Cutting planes from counting electrons and coupling spins: 4 electrons in 6 orbitals of BeB⁺ at 1.66 Å

BeB⁺, with its nuclei 1.66 Å apart along z. We keep 4 electrons in 6 localized ROHF/cc-pVDZ orbitals of the triplet, and freeze the other 4. Filled in the mean field: 1 = σ(Be–B). Half filled: 2 = sp(B), 3 = πx(Be–B). Empty: 4 = py(B), 5 = πx*(Be–B), 6 = σ*(Be–B).

H = Σ h_pq E_pq + ½ Σ (pq|rs)(E_pq E_rs − δ_qr E_ps), where E_pq = a_p†a_q + b_p†b_q, and a and b annihilate up and down electrons. Our bounds are for this finite model, defined by these rounded integrals, with h_pq = h_qp, (pq|rs) = (qp|rs) = (rs|pq) and all others zero. All energies are in millihartree.
h11 = −2094, h22 = −1688, h33 = −1655, h44 = −1674, h55 = −1324, h66 = −1232, h12 = −12, h16 = 195, h26 = 13, h35 = 151
(11|11) = 524, (11|22) = 371, (11|33) = 416, (11|44) = 427, (11|55) = 358, (11|66) = 452, (22|22) = 517, (22|33) = 366, (22|44) = 448, (22|55) = 312, (22|66) = 353, (33|33) = 391, (33|44) = 382, (33|55) = 339, (33|66) = 377, (44|44) = 505, (44|55) = 314, (44|66) = 390, (55|55) = 343, (55|66) = 342, (66|66) = 417
(12|12) = 38, (13|13) = 73, (14|14) = 58, (15|15) = 23, (16|16) = 79, (23|23) = 29, (24|24) = 52, (25|25) = 33, (26|26) = 23, (34|34) = 18, (35|35) = 87, (36|36) = 26, (45|45) = 9, (46|46) = 25, (56|56) = 33
(11|12) = −39, (11|16) = −72, (11|26) = −16, (11|35) = −39, (22|12) = 53, (22|16) = −65, (22|26) = 41, (22|35) = −102, (33|12) = −2, (33|16) = −53, (33|26) = −8, (33|35) = −52, (44|12) = 34, (44|16) = −97, (44|26) = 13, (44|35) = −98, (55|12) = −14, (55|16) = −15, (55|26) = −18, (66|12) = −26, (66|16) = −63, (66|26) = −9, (66|35) = −32
(12|16) = −15, (12|26) = 17, (12|35) = −39, (13|15) = −7, (13|23) = 13, (13|25) = −35, (13|36) = −5, (13|56) = 43, (14|24) = 37, (14|46) = −31, (15|23) = −19, (15|25) = 6, (15|36) = 22, (15|56) = 4, (16|26) = −19, (16|35) = 61, (23|25) = −21, (23|36) = −12, (24|46) = −14, (25|36) = −1, (25|56) = −20, (26|35) = −24, (34|45) = −12, (36|56) = 3

How far can a lower bound on the energy E of the lowest triplet be raised by linear inequalities that can be derived by hand, with no new matrix conditions? The variational 2-RDM (two-electron reduced density matrix) lower bound, or bootstrap, is a semidefinite program. Its unknowns are the one- and two-body moments (expectation values), and it minimizes ⟨H⟩ under conditions that the true state meets. The moments that it finds, the minimizer, need not be those of any state. They can be taken real, and averaged over spin rotations and the changes of orbitals' signs that leave H unchanged. For an open shell, averaging over rotations makes the program smaller but the bound weaker. We start with the sum rules ⟨N⟩ = 4, ⟨E_pq N⟩ = 4⟨E_pq⟩ and ⟨S²⟩ = 2, and with ⟨O†O⟩ ≥ 0 for every O that removes two electrons (the P condition), adds two (Q) or moves one (G). At each step we try several further conditions, and keep the cheapest that gains at least two thirds as much as the best.

For orbital 1, say, α1 = a1†a1, β1 = b1†b1, n1 = E11, m1 = 2 − n1, q1 = n1 − 1, S1 is its spin, and z1, s1 and d1 project on zero, single and double occupation. A configuration lists the number of electrons in each orbital. The upper bound comes from a trial state, here the lowest triplet eigenvector, at −5230.694. Its main configurations, with their weights rounded down, are 211000 96.5%, 120010 0.59%, 101200 0.57%, 110011 0.53%, 102010 0.47%, 011200 0.36%. Numbers are computed in floating point unless they are called proved. Proved bounds are rounded outwards. Unproved energies and gains can be off by 1 in their last digit, as we round them so that they add up. Working uses the printed numbers, an expectation value given without working uses the unrounded moments, and a 0 may be a small number rounded.

Step 1. P, Q and G give −5240.029, which leaves a gap of 9.335. We show a few of the moments, rounded, in units of 10⁻⁴. We mostly pick ones that differ a lot from the trial state's, or that a test below depends on.
moment | meaning | trial state | minimizer
d4 | py(B) doubly occupied | 98 | 194
n4 | electrons in py(B) | 196 | 416
q3 | excess electrons in πx(Be–B) | −93 | −301
q2n4 | excess electrons in sp(B) times electrons in py(B) | −119 | −202
q2n6 | excess electrons in sp(B) times electrons in σ*(Be–B) | −11 | −70
S3·S4 | spin correlation of πx(Be–B) and py(B) | 0 | 64
E41² | a pair from σ(Be–B) to py(B) | −1206 | −1898
Against the trial state, the minimizer changes the terms of H that move no electrons by +11.63. Among the others, it saves most on moving a pair from σ(Be–B) to py(B) (−4.02), then two electrons from σ(Be–B) and πx(Be–B) to sp(B) and πx*(Be–B) (−2.83), then two electrons from σ(Be–B) and sp(B) to πx(Be–B) and πx*(Be–B) (−2.49).

To find the numbered tests, we scan thousands of simple inequalities at the minimizer, and pick a few that it breaks, favouring short ones with a large estimated gain. For contrast, we sometimes add one that it meets.

(1) The spin of πx(Be–B) can couple to py(B) only while that holds one electron, and S3·S4 is −¾ in a singlet and ¼ in a triplet. So S3·S4 ≤ ¼ s4.
⟨¼ s4 − S3·S4⟩ = ¼(27) − 64 ≈ −57, which is impossible. The trial state gives 0.

(2) While py(B) holds one electron, the other orbitals have spin ½ or 3/2, to make 1 in all. Then S4·S = ½(S² + S4² − (S − S4)²) is 1 or −½. So S4·S ≤ s4.
⟨S4·S⟩ = ⟨¾ s4 + S1·S4 + S2·S4 + S3·S4 + S4·S5 + S4·S6⟩ = ¾(27) + 2 + 47 + 64 + 35 + 3 ≈ 171
⟨s4 − S4·S⟩ = 27 − 171 = −144, which is impossible. The trial state gives 0.

(3) X = α2 + β2 + α4 + β6 − 1 takes integer values, so X(X − 1) ≥ 0.
⟨½X(X − 1)⟩ = ⟨1 − α2 − β2 − α4 − β6 + α2β2 + α2α4 + β2α4 + α2β6 + β2β6 + α4β6⟩ = 10000 − 4996 − 4996 − 208 − 81 + 70 + 69 + 38 + 27 + 19 + 4 = −54, which is impossible. The trial state gives 54. Mixing in 54/108 ≈ 50% of the trial state would repair it, so alone it can close at most that much of the gap.

A condition's cost is its number of Lagrange multipliers: one for an equation or inequality, and r(r + 1)/2 for each spin block with r rows, which makes 2034 for P, Q and G. Its gain is the rise in the bound when we add it and solve again.
condition | cost | gain
(1) alone | 1 | 0.244
(2) alone | 1 | 1.048
(3) alone | 1 | 0.136
(1), (2) and (3) | 3 | 1.178
(2) for every choice of orbitals | 6 | 1.135
(1) for every choice of orbitals | 30 | 0.896
(3) for every choice of orbitals | 60 | 0.150
We keep (2) alone, and the gap falls to 8.287.

Step 2.
moment | meaning | trial state | minimizer
d4 | py(B) doubly occupied | 98 | 165
q3 | excess electrons in πx(Be–B) | −93 | −267
s2 | sp(B) singly occupied | 9806 | 9891
m1q2 | holes in σ(Be–B) times excess electrons in sp(B) | −35 | −188
E41² | a pair from σ(Be–B) to py(B) | −1206 | −1787

(4) An orbital that is empty or doubly occupied acts as a spin ½ (Anderson's pseudospin), which adding a pair flips. W = ¼[(n1 − 1)(n2 − 1) − (E12² + E21²)] is a product of the pseudospins of σ(Be–B) and sp(B). It is ¼ or −¾ if neither is singly occupied, and otherwise 0. So W ≤ ¼(1 − s2).
⟨¼(1 − s2) − W⟩ = ⟨¼ − ¼ q2 − ¼ s2 + ¼ m1q2 + ½ E21²⟩ = 2500 − ¼(−7) − ¼(9891) + ¼(−188) + ½(0) = −18, which is impossible. The trial state gives 52. So alone it can close at most 18/70 ≈ 26% of the gap.

(5) X = α2 + β2 + α4 + α5 + α6 − 1 takes integer values, so X(X − 1) ≥ 0.
⟨½X(X − 1)⟩ = ⟨1 − α2 − β2 − α4 − α5 − α6 + α2β2 + α2α4 + β2α4 + α2α5 + β2α5 + α2α6 + β2α6 + α4α5 + α4α6 + α5α6⟩ = 10000 − 4996 − 4996 − 178 − 159 − 80 + 51 + 63 + 40 + 67 + 66 + 24 + 22 + 17 + 9 + 12 = −38, which is impossible. The trial state gives 63. So alone it can close at most 38/101 ≈ 38% of the gap.

(6) W = S4·S5 − 3 S2·S4 vanishes unless py(B) has an unpaired electron. If only orbital 5 has one too, W ≥ −¾, and if only 2 has, W ≥ −¾. If both have, W is −½ in the quartet and ½ ± ½√13 in the doublets. So, rounding down, W ≥ −(11/8) s4.
⟨(11/8) s4 + S4·S5 − 3 S2·S4⟩ = (11/8)(27) + (−32) − 3(35) ≈ −100, which is impossible. The trial state gives 0.

(7) Let T = S4 + S5 + S6, the spin of py(B), πx*(Be–B) and σ*(Be–B), and X = s5 − s4 − s6. If just 5 is singly occupied, X = 1 and a spin is left over, so T² ≥ ¾. Otherwise X ≤ 0. So T² ≥ ¾X.
⟨T² − ¾X⟩ = ⟨(3/2) s4 + (3/2) s6 + 2 S4·S5 + 2 S4·S6 + 2 S5·S6⟩ = (3/2)(27) + (3/2)(78) + 2(−32) + 2(6) + 2(−46) = 13.5, so it holds. The trial state gives 67.

condition | cost | gain
(4) alone | 1 | 0.039
(5) alone | 1 | 0.102
(6) alone | 1 | 0.066
(1) alone | 1 | 0.000
(4), (5) and (6) | 3 | 0.156
(4) for every choice of orbitals | 30 | 0.072
(1) for every choice of orbitals | 30 | 0.126
(7) for every choice of orbitals | 60 | 0.000
(6) for every choice of orbitals | 120 | 0.073
The last addition has cut the gain of (1) from 0.244 to 0.000. We keep (4), (5) and (6), and the gap falls to 8.131.

Step 3.
moment | meaning | trial state | minimizer
q3 | excess electrons in πx(Be–B) | −93 | −220
z1 | σ(Be–B) empty | 70 | 190
S1·S3 | spin correlation of σ(Be–B) and πx(Be–B) | 21 | 55
E31² | a pair from σ(Be–B) to πx(Be–B) | −11 | −243
E41² | a pair from σ(Be–B) to py(B) | −1206 | −1757

(8) W = ¼[(n1 − 1)(n3 − 1) − (E13² + E31²)] is a product of the pseudospins of σ(Be–B) and πx(Be–B). It is ¼ or −¾ if neither is singly occupied, and otherwise 0. So W ≤ ¼(1 − s3).
⟨¼(1 − s3) − W⟩ = ⟨¼ − ¼ q3 − ¼ s3 + ¼ m1q3 + ½ E31²⟩ = 2500 − ¼(−220) − ¼(9761) + ¼(−86) + ½(−243) = −28.25, which is impossible. The trial state gives 49. So alone it can close at most 28.25/77.25 ≈ 37% of the gap.

(9) While πx(Be–B) holds one electron, the other orbitals have spin ½ or 3/2, to make 1 in all. Then S3·S = ½(S² + S3² − (S − S3)²) is 1 or −½. So S3·S ≤ s3.
⟨S3·S⟩ = ⟨¾ s3 + S1·S3 + S2·S3 + S3·S4 + S3·S5 + S3·S6⟩ = ¾(9761) + 55 + 2416 + 4 + (−15) + 25 ≈ 9806
⟨s3 − S3·S⟩ = 9761 − 9806 = −45, which is impossible. The trial state gives 0.4.

condition | cost | gain
(8) alone | 1 | 0.089
(9) alone | 1 | 0.092
(1) alone | 1 | 0.000
(8) and (9) | 2 | 0.164
(9) for every choice of orbitals | 6 | 0.092
(8) for every choice of orbitals | 30 | 0.089
(1) for every choice of orbitals | 30 | 0.046
We keep (8) and (9), and the gap falls to 7.967.

Step 4.
moment | meaning | trial state | minimizer
d4 | py(B) doubly occupied | 98 | 153
n4 | electrons in py(B) | 196 | 330
q3 | excess electrons in πx(Be–B) | −93 | −244
q2n4 | excess electrons in sp(B) times electrons in py(B) | −119 | −189
E41² | a pair from σ(Be–B) to py(B) | −1206 | −1765
Against the trial state, the minimizer changes the terms of H that move no electrons by +10.28. Among the others, it saves most on moving a pair from σ(Be–B) to py(B) (−3.24), then two electrons from σ(Be–B) and πx(Be–B) to sp(B) and πx*(Be–B) (−2.89), then two electrons from σ(Be–B) and sp(B) to πx(Be–B) and πx*(Be–B) (−2.53).

(10) W = S3·S4 − 3 S2·S4 vanishes unless py(B) has an unpaired electron. If only orbital 3 has one too, W ≥ −¾, and if only 2 has, W ≥ −¾. If both have, W is −½ in the quartet and ½ ± ½√13 in the doublets. So, rounding down, W ≥ −(11/8) s4.
⟨(11/8) s4 + S3·S4 − 3 S2·S4⟩ = (11/8)(23) + (−32) − 3(15) ≈ −45, which is impossible. The trial state gives 0.

(11) The spin of sp(B) can couple to py(B) only while that holds one electron. So S2·S4 ≤ ¼ s4.
⟨¼ s4 − S2·S4⟩ = ¼(23) − 15 = −9.25, which is impossible. The trial state gives 0.

(12) X = α2 + β2 + α4 + β5 + β6 − 1 takes integer values, so X(X − 1) ≥ 0.
⟨½X(X − 1)⟩ = ⟨1 − α2 − β2 − α4 − β5 − β6 + α2β2 + α2α4 + β2α4 + α2β5 + β2β5 + α2β6 + β2β6 + α4β5 + α4β6 + β5β6⟩ = 10000 − 4979 − 4979 − 165 − 172 − 78 + 52 + 40 + 30 + 73 + 77 + 21 + 17 + 20 + 12 + 13 = −18, which is impossible. The trial state gives 63. So alone it can close at most 18/81 ≈ 22% of the gap.

A triangle inequality says that the probabilities of an occupation pattern on three spin orbitals and of its opposite have a nonnegative sum.
condition | cost | gain
(10) alone | 1 | 0.070
(11) alone | 1 | 0.060
(12) alone | 1 | 0.070
(1) alone | 1 | 0.000
(11) for every choice of orbitals | 30 | 0.134
(1) for every choice of orbitals | 30 | 0.134
(10) for every choice of orbitals | 120 | 0.086
all triangle inequalities | 440 | 0.012
The last addition has raised the gain of (1) for every choice of orbitals from 0.046 to 0.134. We keep (11) for every choice of orbitals, and the gap falls to 7.833.

One more scan finds no promising inequality that differs much from the earlier tests, so we stop.

Erdahl's T1 condition is ⟨O†O + OO†⟩ ≥ 0 for any sum O of products of three annihilators. The three-body terms cancel. T2 is like T1, but for products of a creator followed by two annihilators. T2′ extends T2 by letting each of its two squares add its own single annihilators, on any of the same orbitals, to O.
These four additions cost 36, and close 16% of the gap. Leaving out each addition in turn would lose 0.247, 0.051, 0.252 and 0.134. For comparison, P, Q and G would leave 6.452 with all of T1 at a cost of 2695, or 0.384 with all of T2′ at a cost of 30201. On top of all of T2′, our inequalities would still gain 0.002, so it doesn't imply them all.

For the member of the multiplet with Sz = S, which S₊ annihilates, instead of the average over rotations, P, Q and G alone would cost 5772 and leave an energy gap of 0.383.

For the conditions that we kept, the Lagrange multipliers write H as a constant plus terms with nonnegative expectation values (a sum-of-squares certificate, too long to print). Rounding them and the trial state, checking in exact arithmetic and rounding the result outwards proves −5238.527 ≤ E ≤ −5230.693.
Evaluating the certificate in the trial state shows where the remaining gap is, rounded so as to add up: 2.862 in P, 0.202 in Q, 4.192 in G, 0.315 in (4), (5) and (6) and 0.262 in (8) and (9). The other conditions have under 0.001 each.